Interstitial ordering on the honeycomb lattice, with a hard core, V₃, V₄, V₅ and V₆

The infinite honeycomb lattice consists of the integer points (x, y) with x − y not divisible by 3, with metric R² = x² + xy + y². Each site has an occupation n = 0 or 1, and H = Σ V nᵢnⱼ, counting each pair once, with couplings labelled by symmetry class. No two particles may form a pair of class 1 or 2. The particles model guest atoms in one gallery of prismatic sites, ignoring any lower symmetry of the host.

class | R² | example | pairs per site
1 | 1 | (1,0) to (0,1) | 3/2
2 | 3 | (2,0) to (0,1) | 3
3 | 4 | (−1,0) to (1,0) | 3/2
4 | 7 | (−2,0) to (0,1) | 3
5 | 9 | (−2,0) to (1,0) | 3
6 | 12 | (−2,0) to (0,2) | 3

Bound the least energy per site E₀ at each filling θ from 0 to close packing, for (V₃, V₄, V₅, V₆) = (8, −6, 3, 1), (3, 2, 1, 1), (4, 1, 2, 1), (20, 20, 7, 18) and (20, 13, 4, 6).

With spatial averages θ = ⟨n⟩ and P = ⟨nᵢnⱼ⟩, the energy per site is E = (3/2)V₃P₃ + 3V₄P₄ + 3V₅P₅ + 3V₆P₆. An inequality that holds in every state of a small cluster can be averaged over all the cluster's symmetry images. That makes it a linear constraint on these moments in any configuration, periodic or not. Below, a, b, c, … are the values on a cluster's sites, in order, and brackets give the classes of their pairs. Coexisting domains of two structures attain the chord between their points (θ, E). Kanamori's method proves a chord to be E₀ by writing E minus the chord as a sum of nonnegative terms.

For (8, −6, 3, 1), E = 12P₃ − 18P₄ + 9P₅ + 3P₆. A search of periodic cells suggests these structures, with moments (θ, P₃, P₄, P₅, P₆):
I: the empty lattice; (0, 0, 0, 0, 0); E = 0
II: particles only where x − 2y ≡ 0 mod 7 (14-site √7×√7 cell); (1/7, 0, 1/14, 0, 0); E = −9/7
III: particles only where 4x − y ≡ 1, 8 mod 18 (12-site cell); (1/6, 0, 1/12, 0, 1/18); E = −4/3
IV: particles only where 4x − y ≡ 1, 11 mod 12 (8-site cell); (1/4, 1/6, 1/12, 1/12, 1/12); E = 3/2

On the 4-site cluster a (1,−1), b (−1,0), c (2,0), d (0,2) [ab, ac excluded; cd in class 3; ad, bd in 4; bc in 5], the integer N = a+b+c−d has ⟨N⟩ = 2θ and ⟨N²⟩ = 4θ − 2P₃ − 4P₄ + 2P₅, so N(N−1) ≥ 0 gives L₁ = θ − P₃ − 2P₄ + P₅ ≥ 0.
Chord I–II is exact, as E + 9θ = 9L₁ + 21P₃ + 3P₆ ≥ 0.
On the 4-site cluster a (1,0), b (0,1), c (3,1), d (0,2) [ab, ad, bd excluded; ac, cd in 4; bc in 5], N = a+b−c+d has ⟨N⟩ = 2θ and ⟨N²⟩ = 4θ − 4P₄ − 2P₅, so N(N−1) ≥ 0 gives L₂ = θ − 2P₄ − P₅ ≥ 0.
On the centred hexagon a (2,−2), b (0,−1), c (3,−1), d (1,0), e (−1,1), f (2,1), g (0,2), add these lines, whose means follow the arrows:
  −(a + b + c + d + e + f + g) → −7θ
  ae + af + bc + bg + cg + ef → 6P₅
  ag + bf + ce → 3P₆
Over 19 allowed states the least sum is −1, so L₃ = 1 − 7θ + 6P₅ + 3P₆ ≥ 0.
Chord II–III is exact, as E − (−2θ − 1) = 9L₂ + L₃ + 12P₃ + 12P₅ ≥ 0.
On the regular hexagon a (1,0), b (2,0), c (0,1), d (2,1), e (0,2), f (1,2) [ab, ac, ad, ae, bc, bd, bf, ce, cf, de, df, ef excluded; af, be, cd in 3], N = a+b+c+d+e+f has ⟨N⟩ = 6θ and ⟨N²⟩ = 6θ + 6P₃, so (N−1)(N−2) ≥ 0 gives L₄ = 1 − 6θ + 3P₃ ≥ 0.
Chord III–IV is exact, as E − (34θ − 7) = 6L₁ + 3L₂ + L₃ + 6L₄ ≥ 0.
On the centred triangle a (1,−1), b (1,0), c (2,0), d (0,1) [all pairs excluded], only one particle fits, so L₅ = 1 − 4θ ≥ 0.
Also 1/4 − θ = (1/4)L₅, so IV is close-packed.

So at chemical potential μ the ground state has θ = 1/7 for −9 < μ < −2 and θ = 1/6 for −2 < μ < 34. A linear program at fixed θ also bounds E₀, starting from the range that the one-site moment leaves each term alone (Fréchet's inequalities). The table gives its bound at the θ of II, III and IV as larger clusters are admitted, and the worst gap there, relative to |E| = 3/2 of IV.

θ | 1/7 | 1/6 | 1/4 | gap
each term alone (Fréchet) | −18/7 | −3 | −9/2 | 400%
plus L on ≤ 4 sites | −9/7 | −3/2 | −9/4 | 250%
plus L on ≤ 6 sites | −9/7 | −3/2 | 5/4 | 17%
plus L on ≤ 7 sites | −9/7 | −4/3 | 3/2 | 0

For (3, 2, 1, 1), E = (9/2)P₃ + 6P₄ + 3P₅ + 3P₆. The candidates are:
I: θ = 0, E = 0
V: particles only where 4x − y ≡ 1, 17 mod 33 (22-site cell); (1/11, 0, 0, 0, 0); E = 0
VI: particles only where 7x − y ≡ 1, 5 mod 24 (16-site cell); (1/8, 0, 0, 1/24, 0); E = 1/8
VII: particles only at (0,1), with periods (3,0), (0,3) (6-site √3×√3 cell); (1/6, 0, 0, 1/6, 0); E = 1/2
VIII: particles only where 4x − y ≡ 1, 8 mod 15 (10-site cell); (1/5, 1/15, 1/15, 1/15, 0); E = 9/10
IX: particles only where 2x − 5y ≡ 1, 5, 11, 19, 25, 29 mod 39 (26-site √13×√13 cell); (3/13, 2/13, 1/26, 1/13, 1/13); E = 18/13
IV: θ = 1/4, E = 7/4

Chord I–V is exact, as E = (9/2)P₃ + 6P₄ + 3P₅ + 3P₆ ≥ 0.
On a (2,−2), b (3,−2), c (0,−1), d (1,−1), e (3,−1), f (4,−1), g (1,0), k (2,0), l (4,0), m (−1,1), o (0,1), p (2,1), r (3,1), s (0,2), t (1,2), u (3,2), v (1,3), add:
  −(d + e + g + k + m + o + p + r + s + t + v) → −11θ
  co + de + dm + er + gt + ks + op + rv + tu → 9P₃
  ao + ck + dp + ds + eo + et + gr + km + ku + kv + lt + mt + ov + rs → 14P₄
  bo + cs + dt + es + ft + gv + mp + or + su → 9P₅
  cp + dr + em + ev + gu + mv → 6P₆
  dv + mr − (bu + cf) → 0, in a further class 8, with R² = 16
  cv + mu − (au + cl) → 0, in a further class 10, with R² = 21
Over 349 allowed states the least sum is −1, so L₆ = 1 − 11θ + 9P₃ + 14P₄ + 9P₅ + 6P₆ ≥ 0.
Chord V–VI is exact, as E − ((11/3)θ − 1/3) = (1/3)L₆ + (3/2)P₃ + (4/3)P₄ + P₆ ≥ 0.
On a (3,−1), b (1,0), c (2,0), d (−1,1), e (0,1), f (2,1), g (0,2), k (1,2), l (1,3), add:
  −(a + b + c + d + e + f + g + k + l) → −9θ
  bk + cg + ef → 3P₃
  ae + ak + cd + cl + dk + el → 6P₄
  ag + bl + df → 3P₅
  ad + al + dl → 3P₆
Over 29 allowed states the least sum is −1, so L₇ = 1 − 9θ + 3P₃ + 6P₄ + 3P₅ + 3P₆ ≥ 0.
Chord VI–VII is exact, as E − (9θ − 1) = L₇ + (3/2)P₃ ≥ 0.
Chord VII–VIII is exact, as E − (12θ − 3/2) = (1/2)L₄ + L₇ ≥ 0.
On the centred triangle a (3,−2), b (−1,0), c (1,0), d (1,2) [ac, bc, cd in 3; ab, ad, bd in 6], N = a+b−c+d has ⟨N⟩ = 2θ and ⟨N²⟩ = 4θ − 6P₃ + 6P₆, so N(N−1) ≥ 0 gives L₈ = θ − 3P₃ + 3P₆ ≥ 0.
On a (1,0), b (2,0), c (−1,1), d (0,1), e (2,1), f (0,2), g (1,2), add:
  −(a + b + c + d + e + f + g) → −7θ
  ag + bf + de → 3P₃
  bc + cg → 2P₄
  ce → P₅
Over 14 allowed states the least sum is −1, so L₉ = 1 − 7θ + 3P₃ + 2P₄ + P₅ ≥ 0.
On a (1,−1), b (1,0), c (2,0), d (0,1), e (2,1), f (3,1), g (0,2), k (1,2), add:
  −(a + b + c + d + e + f + g + k) → −8θ
  bk + cg + de → 3P₃
  ae + ag + bf + fg → 4P₄
  ak + df → 2P₅
  af → P₆
Over 20 allowed states the least sum is −1, so L₁₀ = 1 − 8θ + 3P₃ + 4P₄ + 2P₅ + P₆ ≥ 0.
Chord VIII–IX is exact, as E − ((63/4)θ − 9/4) = (3/4)L₈ + (3/2)L₉ + (3/4)L₁₀ ≥ 0.
On a (−2,0), b (−1,0), c (1,0), d (−1,1), e (0,1), f (0,2) [ab, ad, bd, be, cd, ce, cf, de, df, ef excluded; bc in 3; ae, bf in 4; ac in 5; af in 6], N = a+b+c+d+e+f has ⟨N⟩ = 6θ and ⟨N²⟩ = 6θ + 2P₃ + 4P₄ + 2P₅ + 2P₆, so (N−1)(N−2) ≥ 0 gives L₁₁ = 1 − 6θ + P₃ + 2P₄ + P₅ + P₆ ≥ 0.
Chord IX–IV is exact, as E − (19θ − 3) = (1/2)L₈ + (3/2)L₉ + (3/2)L₁₁ ≥ 0.
So θ = 1/11 for 0 < μ < 11/3, θ = 1/8 for 11/3 < μ < 9, θ = 1/6 for 9 < μ < 12, θ = 1/5 for 12 < μ < 63/4 and θ = 3/13 for 63/4 < μ < 19. At θ = 1/4 the linear program's bound, with Fréchet's inequalities always kept, drops from 7/4 to 27/16 without L₁₁. No other single L matters there.

For (4, 1, 2, 1), E = 6P₃ + 3P₄ + 6P₅ + 3P₆. The candidates are:
I: θ = 0, E = 0
V: θ = 1/11, E = 0
X: particles only where 4x − y ≡ 1, 17 mod 27 (18-site cell); (1/9, 0, 1/54, 0, 0); E = 1/18
II: θ = 1/7, E = 3/14
III: θ = 1/6, E = 5/12
VIII: θ = 1/5, E = 1
IV: θ = 1/4, E = 2

Chord I–V is exact, as E = 6P₃ + 3P₄ + 6P₅ + 3P₆ ≥ 0.
On the sites of L₆, add:
  −(c + m + u + v) − 2(d + e + g + k + o + p + r + s + t) → −22θ
  2(co + de + dm + er + gt + ks + op + rv + tu) + ak + kl → 20P₃
  2(dp + ds + eo + et + gr + rs) + af + ao + bc + bl + ck + fu + km + ku + kv + lt + mt + ov → 24P₄
  2(cs + dt + es + gv + mp + or + su) + bo + br + ce + df + eu + ft → 20P₅
  2(cp + dr + gu + mv) + bt + em + ev + fo → 12P₆
  ct + ou − (bm + fv) → 0, in a further class 7, with R² = 13
  dv + mr − (bu + cf) → 0, in class 8
  cr + du − (bv + fm) → 0, in a further class 9, with R² = 19
  2(cv + mu) − (au + av + cl + lm) → 0, in class 10
Over 349 allowed states the least sum is −2, so L₁₂ = 1 − 11θ + 10P₃ + 12P₄ + 10P₅ + 6P₆ ≥ 0.
Chord V–X is exact, as E − ((11/4)θ − 1/4) = (1/4)L₁₂ + (7/2)P₃ + (7/2)P₅ + (3/2)P₆ ≥ 0.
On a (2,−2), b (0,−1), c (1,−1), d (3,−1), e (1,0), f (2,0), g (−1,1), k (0,1), l (2,1), m (0,2), add:
  −(a + b + c + d + e + f + g + k + l + m) → −10θ
  af + bk + cd + cg + fm + kl → 6P₃
  ak + bf + cl + cm + dk + fg → 6P₄
  ag + al + bd + bm + dm + gl → 6P₅
  am + bl + dg → 3P₆
Over 43 allowed states the least sum is −1, so L₁₃ = 1 − 10θ + 6P₃ + 6P₄ + 6P₅ + 3P₆ ≥ 0.
Chord X–II is exact, as E − (5θ − 1/2) = (1/2)L₁₃ + 3P₃ + 3P₅ + (3/2)P₆ ≥ 0.
Chord II–III is exact, as E − ((17/2)θ − 1) = (3/2)L₂ + L₁₃ + (3/2)P₅ ≥ 0.
On a (3,−2), b (1,−1), c (−1,0), d (1,0), e (2,0), f (0,1), g (1,2), add:
  −(a + b + c + d + e + f + g) → −7θ
  ad + cd + dg → 3P₃
  af + bg + ce → 3P₅
  ac + ag + cg → 3P₆
Over 22 allowed states the least sum is −1, so L₁₄ = 1 − 7θ + 3P₃ + 3P₅ + 3P₆ ≥ 0.
Chord III–VIII is exact, as E − ((35/2)θ − 5/2) = (1/2)L₃ + (3/2)L₉ + (1/2)L₁₄ ≥ 0.
Chord VIII–IV is exact, as E − (20θ − 3) = (3/4)L₂ + (3/4)L₃ + (1/4)L₈ + (9/4)L₉ ≥ 0.
So θ = 1/11 for 0 < μ < 11/4, θ = 1/9 for 11/4 < μ < 5, θ = 1/7 for 5 < μ < 17/2, θ = 1/6 for 17/2 < μ < 35/2 and θ = 1/5 for 35/2 < μ < 20. At θ = 1/4 the linear program's bound drops from 2 to 31/16 without L₉. No other single L matters there.

For (20, 20, 7, 18), E = 30P₃ + 60P₄ + 21P₅ + 54P₆. The candidates are:
I: θ = 0, E = 0
V: θ = 1/11, E = 0
VI: θ = 1/8, E = 7/8
VII: θ = 1/6, E = 7/2
XI: particles only where 10x − y ≡ 1, 4, 26, 29 mod 30 (20-site cell); (1/5, 1/15, 1/30, 2/15, 0); E = 34/5
IV: θ = 1/4, E = 65/4

Chord I–V is exact, as E = 30P₃ + 60P₄ + 21P₅ + 54P₆ ≥ 0.
Chord V–VI is exact, as E − ((77/3)θ − 7/3) = (7/3)L₆ + 9P₃ + (82/3)P₄ + 40P₆ ≥ 0.
Chord VI–VII is exact, as E − (63θ − 7) = 7L₇ + 9P₃ + 18P₄ + 33P₆ ≥ 0.
On (−1,0), (1,0), (2,0) [bc excluded; ab in 3; ac in 5], (b+c−a)(b+c−a−1) ≥ 0 gives L₁₅ = θ − P₃ − P₅ ≥ 0.
Chord VII–XI is exact, as E − (99θ − 13) = (17/2)L₇ + (9/2)L₉ + 9L₁₅ + (57/2)P₆ ≥ 0.
Chord XI–IV is exact, as E − (189θ − 31) = L₂ + 18L₈ + 31L₉ + 9L₁₅ ≥ 0.
So θ = 1/11 for 0 < μ < 77/3, θ = 1/8 for 77/3 < μ < 63, θ = 1/6 for 63 < μ < 99 and θ = 1/5 for 99 < μ < 189. At θ = 1/4 the linear program's bound drops from 65/4 to 59/4 without L₁₅. No other single L matters there.

For (20, 13, 4, 6), E = 30P₃ + 39P₄ + 12P₅ + 18P₆. The candidates are:
I: θ = 0, E = 0
V: θ = 1/11, E = 0
VI: θ = 1/8, E = 1/2
VII: θ = 1/6, E = 2
XI: θ = 1/5, E = 49/10
IX: θ = 3/13, E = 219/26
IV: θ = 1/4, E = 43/4

Chord I–V is exact, as E = 30P₃ + 39P₄ + 12P₅ + 18P₆ ≥ 0.
Chord V–VI is exact, as E − ((44/3)θ − 4/3) = (4/3)L₆ + 18P₃ + (61/3)P₄ + 10P₆ ≥ 0.
Chord VI–VII is exact, as E − (36θ − 4) = 4L₇ + 18P₃ + 15P₄ + 6P₆ ≥ 0.
Chord VII–XI is exact, as E − (87θ − 25/2) = (7/2)L₇ + 9L₉ + (15/2)L₁₅ + (15/2)P₆ ≥ 0.
Chord XI–IX is exact, as E − ((229/2)θ − 18) = (11/2)L₈ + (33/2)L₉ + (3/2)L₁₀ + (15/2)L₁₅ ≥ 0.
Chord IX–IV is exact, as E − (121θ − 39/2) = 5L₈ + (33/2)L₉ + 3L₁₁ + (15/2)L₁₅ ≥ 0.
So θ = 1/11 for 0 < μ < 44/3, θ = 1/8 for 44/3 < μ < 36, θ = 1/6 for 36 < μ < 87, θ = 1/5 for 87 < μ < 229/2 and θ = 3/13 for 229/2 < μ < 121. At θ = 1/4 the linear program's bound drops from 43/4 to 85/8 without L₉ and 19/2 without L₁₅. No other single L matters there.

The searches whose results were kept took 0.8 s, with candidate clusters and inequalities already listed.